Dicke model of 2 + 50 qubits

Qubits with Pauli matrices X, Y, Z form groups of N = 2 and 50, and Σₛ sums over group s. They couple to an untruncated mode through q = a + a† and yₛ = ΣₛXᵢ/√Nₛ. In units of a's quantum,
H = a†a + 0.125Σ₁Zᵢ + 0.75Σ₂Zᵢ + 0.5qy₁ + 0.2qy₂.
Enclose the ground energy E over all spin sectors, and ⟨q²⟩.

Bounds are rounded outwards (lower ones down, upper ones up), and product states' energies are rounded up. Gaps come from the printed numbers.

With |A|² = A†A, a†a = |a − a†|²/4 + q²/4 − 1/2, so the commuting coordinates x = (q, y₁, y₂) have the potential xᵀKx/4, with K = [1, 1, 0.4; 1, 0, 0; 0.4, 0, 0]. The qubits' splittings are Δ = 0.25, 1.5. If each group were an oscillator (Holstein–Primakoff), the squared frequencies would be the eigenvalues of diag(1, 0.25, 1.5)(K + diag(0, 0.25, 1.5)), so z³ − 3.3125z² + 1.963125z + 0.436875 = 0 and z ≈ −0.171, 1.05, 2.43. A negative root means that ⟨X⟩ = 0 is unstable at large N, so there is no estimate. A product state with ⟨X⟩ = 0.975, 0.058, and each mode in its best Gaussian state, gives E ≤ −38.0875. Ritz's method on 1488 permutation-symmetric states about ⟨X⟩ = 0 gives E ≤ −38.1358, a gain of C ≈ 0.0483.

From below, subtract |A|²/4 for one operator A on each mode and each qubit, as if the ground state were a Gaussian in x.
For a: A = (a − a†) + 0.96q + 1.005y₁ + 0.165y₂. Its commutator leaves (0.96 − 1)/2 = −0.02.
For a qubit of group 1: A = −icY + 1.063(X − y₁/√2) + (0.19q + 0.319y₁ − 0.02y₂)/√2. Its own X has the weight 1.063 + (0.319 − 1.063)/2 = 0.691, so c = 0.25/0.691 ≈ 0.36179 makes the commutator supply 0.125Z. In the sum over the group, Σ(X − y/√N)² = N − y² and its cross terms cancel, so the group costs 2(c² + 1.063²)/4 ≤ 0.6305.
For a qubit of group 2: A = −icY + 1.227(X − y₂/√50) + (0.201q − 0.131y₁ + 1.214y₂)/√50. Its own X has the weight 1.227 + (1.214 − 1.227)/50 = 1.22674, so c = 1.5/1.22674 ≈ 1.222753, and the cost is 50(c² + 1.227²)/4 ≤ 37.5082.
Let W's rows be the linear forms in x that end each A. What is left of K is
K + diag(0, 1.063², 1.227²) − WᵀW = [0.001899, 0.000921, 0.001386; 0.000921, 0.001022, −0.000411; 0.001386, −0.000411, 0.004108].
That is positive semidefinite, with the nonzero pivots 0.0019, 5.8e-4, 0.0011, so E ≥ −0.02 − 0.6305 − 37.5082 = −38.1587.

With more digits, and with parts of W left out:
restriction | lower bound | gap/C | time
no x in the mode's A (adiabatic) | −38.588 | 9.4 | 9 ms
W diagonal | −38.861 | 15 | 8 ms
no q in the qubits' A | −38.195 | 1.2 | 8 ms
no y in the mode's A | −38.497 | 7.5 | 9 ms
no restriction | −38.1569 | 0.44 | 8 ms

Re-optimized squares give H + 0.05q² ≥ −38.0187 and H − 0.05q² ≥ −38.3586. Subtracting E ≤ −38.1358 and dividing shows 2.342 ≤ ⟨q²⟩ ≤ 4.456 in the ground state, where a's vacuum has 1.

With one thing changed, and C taken afresh in each row:
change | product state's ⟨X⟩ | its energy | oscillator estimate | E | gap/C
mode–qubit couplings × 0.25 | 0, 0 | −37.750000 | −37.764633 | [−37.764094, −37.764056] | 0.0027
× 0.5 | 0.229, 0.003 | −37.7500 | unstable | [−37.8147, −37.8135] | 0.019
× 0.75 | 0.909, 0.029 | −37.8514 | unstable | [−37.9323, −37.9234] | 0.12
× 1.5 | 0.996, 0.155 | −38.987 | unstable | [−39.052, −39.028] | 0.59
× 2 | 0.999, 0.336 | −40.915 | unstable | [−40.997, −40.978] | 0.30
each N × 4 | 0.975, 0.058 | −152.350 | unstable | [−152.399, −152.373] | 1.1
each N × 20 | 0.975, 0.058 | −761.751 | unstable | [−761.796, −761.774] | 0.96